A particle in a polyiamond of 37 triangles

·· ·· ·· ·· ▲A ▼B ▲C ▼D ▲E ·· ··
·· ·· ·· ▲F ▼G ▲H ▼I ▲J ▼K ▲L ▼M
▲N ▼O ▲P ▼Q ▲R ▼S ▲T ▼U ▲V ▼W ··
▼X ▲Y ▼Z ▲a ▼b ▲c ▼d ▲e ▼f ▲g ··
·· ·· ·· ▼h ·· ▼i ▲j ▼k ·· ·· ··

These equilateral triangles of side 1 are joined along their common edges. Bound the lowest eigenvalue λ₁ of the continuum −∇² with hard walls. Then enclose the next levels.

Bounds are rounded outwards (lower ones down, upper ones up), and the tabulated levels μ are rounded down. Gaps and ratios come from the printed bounds.

The area is 37√3/4, so Faber–Krahn gives λ₁ ≥ 1.134. Along the three lattice directions, chord lengths ℓ are at most (5, 5, 4) in R, S and b; (5, 4, 4) in H, I, Q, T, U, V, c, d, e and f; (4, 4, 4) in F, G and J. Each chord costs at least π²/ℓ², |∇ψ|² is 2/3 of the three squared derivatives' sum, and no triangle, listed or not, has a smaller Σ1/ℓ² than the first, so λ₁ ≥ (2π²/3)(1/25 + 1/25 + 1/16) ≥ 0.9376.

Crouzeix–Raviart functions are linear on each triangle and match only at edge midpoints. Their lowest level μ obeys μu = 16u − 4s, where s sums u over the other edges of an edge's two triangles. By Collatz–Wielandt, the largest s/u for any positive u on the 46 inner edges bounds μ from below:

edge | u | s | s/u ≤
AB | 16 | 32 + 27 = 59 | 3.688
AG | 32 | 16 + 38 + 64 = 118 | 3.688
BC | 27 | 16 + 27 + 55 = 98 | 3.630
CD | 27 | 27 + 55 + 16 = 98 | 3.630
CI | 55 | 27 + 27 + 76 + 73 = 203 | 3.691
DE | 16 | 27 + 30 = 57 | 3.563
EK | 30 | 16 + 59 + 36 = 111 | 3.700
FG | 38 | 32 + 42 + 64 = 138 | 3.632
FQ | 42 | 38 + 48 + 69 = 155 | 3.691
GH | 64 | 32 + 38 + 76 + 88 = 234 | 3.657
HI | 76 | 55 + 64 + 88 + 73 = 280 | 3.685
HS | 88 | 64 + 76 + 89 + 96 = 325 | 3.694
IJ | 73 | 55 + 76 + 59 + 79 = 269 | 3.685
JK | 59 | 30 + 73 + 79 + 36 = 218 | 3.695
JU | 79 | 73 + 59 + 90 + 70 = 292 | 3.697
KL | 36 | 30 + 59 + 17 + 26 = 132 | 3.667
LM | 17 | 36 + 26 = 62 | 3.648
LW | 26 | 36 + 17 + 40 = 93 | 3.577
NO | 9 | 5 + 26 = 31 | 3.445
NX | 5 | 9 + 8 = 17 | 3.400
OP | 26 | 9 + 48 + 37 = 94 | 3.616
PQ | 48 | 42 + 26 + 37 + 69 = 174 | 3.625
PZ | 37 | 26 + 48 + 23 + 39 = 136 | 3.676
QR | 69 | 42 + 48 + 89 + 76 = 255 | 3.696
RS | 89 | 88 + 69 + 76 + 96 = 329 | 3.697
Rb | 76 | 69 + 89 + 56 + 66 = 280 | 3.685
ST | 96 | 88 + 89 + 90 + 87 = 354 | 3.688
TU | 90 | 79 + 96 + 87 + 70 = 332 | 3.689
Td | 87 | 96 + 90 + 70 + 65 = 321 | 3.690
UV | 70 | 79 + 90 + 40 + 50 = 259 | 3.700
VW | 40 | 26 + 70 + 50 = 146 | 3.650
Vf | 50 | 70 + 40 + 48 + 27 = 185 | 3.700
XY | 8 | 5 + 23 = 28 | 3.500
YZ | 23 | 37 + 8 + 39 = 84 | 3.653
Za | 39 | 37 + 23 + 56 + 26 = 142 | 3.642
ab | 56 | 76 + 39 + 26 + 66 = 207 | 3.697
ah | 26 | 39 + 56 = 95 | 3.654
bc | 66 | 76 + 56 + 70 + 41 = 243 | 3.682
cd | 70 | 87 + 66 + 41 + 65 = 259 | 3.700
ci | 41 | 66 + 70 + 15 = 151 | 3.683
de | 65 | 87 + 70 + 48 + 35 = 240 | 3.693
ef | 48 | 50 + 65 + 35 + 27 = 177 | 3.688
ek | 35 | 65 + 48 + 14 = 127 | 3.629
fg | 27 | 50 + 48 = 98 | 3.630
ij | 15 | 41 + 14 = 55 | 3.667
jk | 14 | 35 + 15 = 50 | 3.572

So μ ≥ 16 − 4×37/10 = 6/5, from EK, UV, Vf and cd. Liu's bound 1/λ₁ ≤ 1/μ + (0.1893h)² allows for what such functions miss on triangles of side h. With h = 1 it gives λ₁ ≥ 1.150. From above, take a continuous piecewise linear ψ with these values on the lattice with h = 1/2, where dots lie on the wall:

                     ·   ·   ·   ·   ·
                   ·   4   6   6   4   ·
                 ·   6  10  12  10   6   ·   ·   ·
               ·   7  13  16  15  12   7   2   ·
     ·   ·   ·   7  14  18  19  16  11   5   ·
   ·   1   3   7  12  17  19  18  14   7   ·
 ·   1   2   5   9  13  16  17  14   8   ·
   ·   1   2   5   7  10  12  12   8   3   ·
     ·   ·   ·   2   ·   6   8   5   ·   ·   ·
               ·   ·   ·   3   3   ·
                 ·       ·   ·   ·

With Σψ² = 5942 and Σψψ′ = 16225 over neighbouring pairs, λ₁ ≤ 32(17826 − 16225)/(17826 + 16225) ≤ 1.505. On finer meshes, the same two methods give:

h | edges | μ | lower | upper | gap/upper | time
1/2 | 203 | 1.3626 | 1.346 | 1.495 | 10% | 40 ms
1/4 | 850 | 1.397 | 1.392 | 1.444 | 3.6% | 30 ms
1/8 | 3476 | 1.4097 | 1.408 | 1.427 | 1.3% | 0.1 s
1/16 | 14056 | 1.4144 | 1.4141 | 1.4209 | 0.48% | 1.7 s (also bounding λ₂ to λ₉)

The finest mesh also proves λ₂ ≥ ρ = 3.15. For a normalized trial state u of energy Λ < ρ and a field σ with div σ = −Λu, let η² = ∫|σ − ∇u|². Lehmann–Goerisch gives 1/λ₁ ≤ 1/Λ + ρη²/(Λ²(ρ − Λ)).

degree | triangles | η² | lower | upper Λ | gap/upper | time
2 | 148 | 0.012 | 1.404 | 1.426 | 1.5% | 30 ms
4 | 148 | 0.00272 | 1.4142 | 1.4192 | 0.35% | 50 ms
2 | 276, graded | 0.0017 | 1.4159 | 1.4190 | 0.22% | 20 ms
4 | 404, graded | 1.3×10⁻⁵ | 1.417460 | 1.4174841 | 0.0017% | 80 ms

With λ₆ ≥ 6.91 and five trial states of degree 4, the matrix form of the same bound gives:

level | Liu, h = 1/16 | lower | upper | upper over λ₁'s
2 | 3.158 | 3.16883 | 3.16897 | 2.24
3 | 3.705 | 3.71195 | 3.71201 | 2.62
4 | 4.991 | 5.00149 | 5.00159 | 3.53
5 | 6.456 | 6.46971 | 6.47045 | 4.56